Barta bounds for the 2pπ level of PN²¹⁺ at R = 0.2

An electron in ℝ³ has H = −½Δ − 15/r_A − 7/r_B in atomic units, with A and B fixed 0.2 apart. With ξ = (r_A+r_B)/0.2 and η = (r_B−r_A)/0.2, 2pπ is ρe^(iφ)f(ξ)g(η), in cylindrical ρ and φ, where f has no node and g has no node. We enclose its energy E without any integral.

Bounds are rounded outwards (lower ones down, upper ones up). Gaps come from the printed bounds.

The atomic ψ = ρe^(iφ)exp(−(15/2)r_A) has Hψ/ψ = −225/8 − 7/r_B, which has no floor. With both cusps, ρe^(iφ)exp(−(15/2)r_A − (7/2)r_B) has Hψ/ψ = −137/4 − (105/4)cos θ, where AB subtends θ at the electron, so −121/2 ≤ E ≤ −8.

For E = −50p², 2r_Ar_B(H−E) acts on fg as the sum of
X = −(ξ²−1)∂² − 4ξ∂ + p²(ξ²−1) − 4.4ξ and Y = −(1−η²)∂² + 4η∂ + p²(1−η²) − 1.6η.
X's lowest eigenvalue α and Y's lowest β grow with p and cancel at 2pπ, so α + β ≥ 0 at some p proves E ≥ −50p². By Barta's inequality they lie within the ranges of Xf/f and Yg/g for positive trial functions.

From below, take p = 1.025, t = (ξ−1)/(ξ+1) in [0,1), and f = (ξ+1)^(0.15) e^(−1.025ξ)h(t). Then Xf/f has the term (2.05×2.15 − 4.4)ξ ≥ 0.0075, and the rest is −0.6075 − 0.1725t − [t(1−t)²h″ + (2 − 5.8t − 0.3t²)h′]/h. Put h = exp(∫v dt) with v = 0.03. That makes the rest
−0.6675 + 0.0006t + 0.0108t² − 0.0009t³,
which runs from −0.6675 at t = 0 to −0.6570 at 1. Adding the ξ term's 0.0075, α ≥ −0.660.
Put g = exp(∫v dη) with v = 0.42 + 0.19η. Then Yg/g = 1.0506 − 1.6η − 1.0506η² − (1−η²)(0.3664 + 0.1596η + 0.0361η²) + 4η(0.42 + 0.19η)
= 0.6842 − 0.0796η + 0.0397η² + 0.1596η³ + 0.0361η⁴,
whose turning and end values are 0.6800 at η = −1, 0.7168 at −0.56, 0.6684 at 0.32 and 0.8400 at 1. So β ≥ 0.668, α + β ≥ 0.008, and E ≥ −50(1.025)² ≥ −52.54. Here and below, coefficients are shown rounded, but each step and value uses the exact ones.

From above, take p = 1.018, and f = (ξ+1)^(0.161) e^(−1.018ξ)h(t). Then Xf/f has the term (2.036×2.161 − 4.4)ξ ≤ −0.000204, and the rest is −0.6498 − 0.1869t − [t(1−t)²h″ + (2 − 5.75t − 0.322t²)h′]/h. Put h = exp(∫v dt) with v = 0.031. That makes the rest
−0.7118 − 0.0096t + 0.0119t² − 0.001t³,
whose turning and end values are −0.7118 at t = 0, −0.7138 at 0.43 and −0.7105 at 1. Adding the ξ term's −0.000204, α ≤ −0.710.
Put g = exp(∫v dη) with v = 0.43 + 0.146η. Then Yg/g = 1.0363 − 1.6η − 1.0363η² − (1−η²)(0.3309 + 0.1256η + 0.0213η²) + 4η(0.43 + 0.146η)
= 0.7054 − 0.0056η − 0.1427η² + 0.1256η³ + 0.0213η⁴,
whose turning and end values are 0.4640 at η = −1, 0.7055 at −0.02, 0.6797 at 0.68 and 0.7040 at 1. So β ≤ 0.706, α + β ≤ −0.004, and E ≤ −50(1.018)² ≤ −51.81.

At p = 1.025, α's floor −0.660 becomes −0.78 without the coefficient 0.03. At p = 1.025, β's floor 0.668 becomes −0.84 without the coefficient 0.42 and −0.08 without the coefficient 0.19. Without (ξ+1)^(0.15), Xf/f would fall like −0.3ξ and give no bound.

Tuning p and the polynomials in the two exponents, of the listed degrees in t and η, gives these bounds on E. It starts from a fit to the finite-difference results below. The slack is how far the floors lie under α and β at the true p.
degrees | lower | upper | gap/(−E) | slack under α, β | time
0, 0 | −88.3 | −41.2 | 90% | 0.1, 2 | 2 ms
0, 1 | −60.6 | −49.9 | 21% | 0.1, 0.7 | 20 ms
1, 2 | −52.34 | −51.87 | 0.90% | 0.0002, 0.02 | 50 ms
1, 3 | −52.101 | −52.069 | 0.061% | 0.0002, 0.0003 | 50 ms
2, 4 | −52.0981 | −52.0925 | 0.011% | <10⁻⁶, 0.0003 | 50 ms
3, 6 | −52.095571 | −52.095524 | 9.0×10⁻⁵% | <10⁻⁶, 3×10⁻⁶ | 70 ms

Finite differences, uncertified, give E ≈ −52.0955 and α = −β ≈ −0.6886. At degree 2, the best Yg/g touches its floor at −1.00 (weight 0.14) and 0.37 (weight 0.86), the weights being the Lagrange multipliers of the search for the highest floor. As a distribution these have ⟨η⟩ = 0.18 and ⟨η²⟩ = 0.26, against the true 0.17 and 0.22.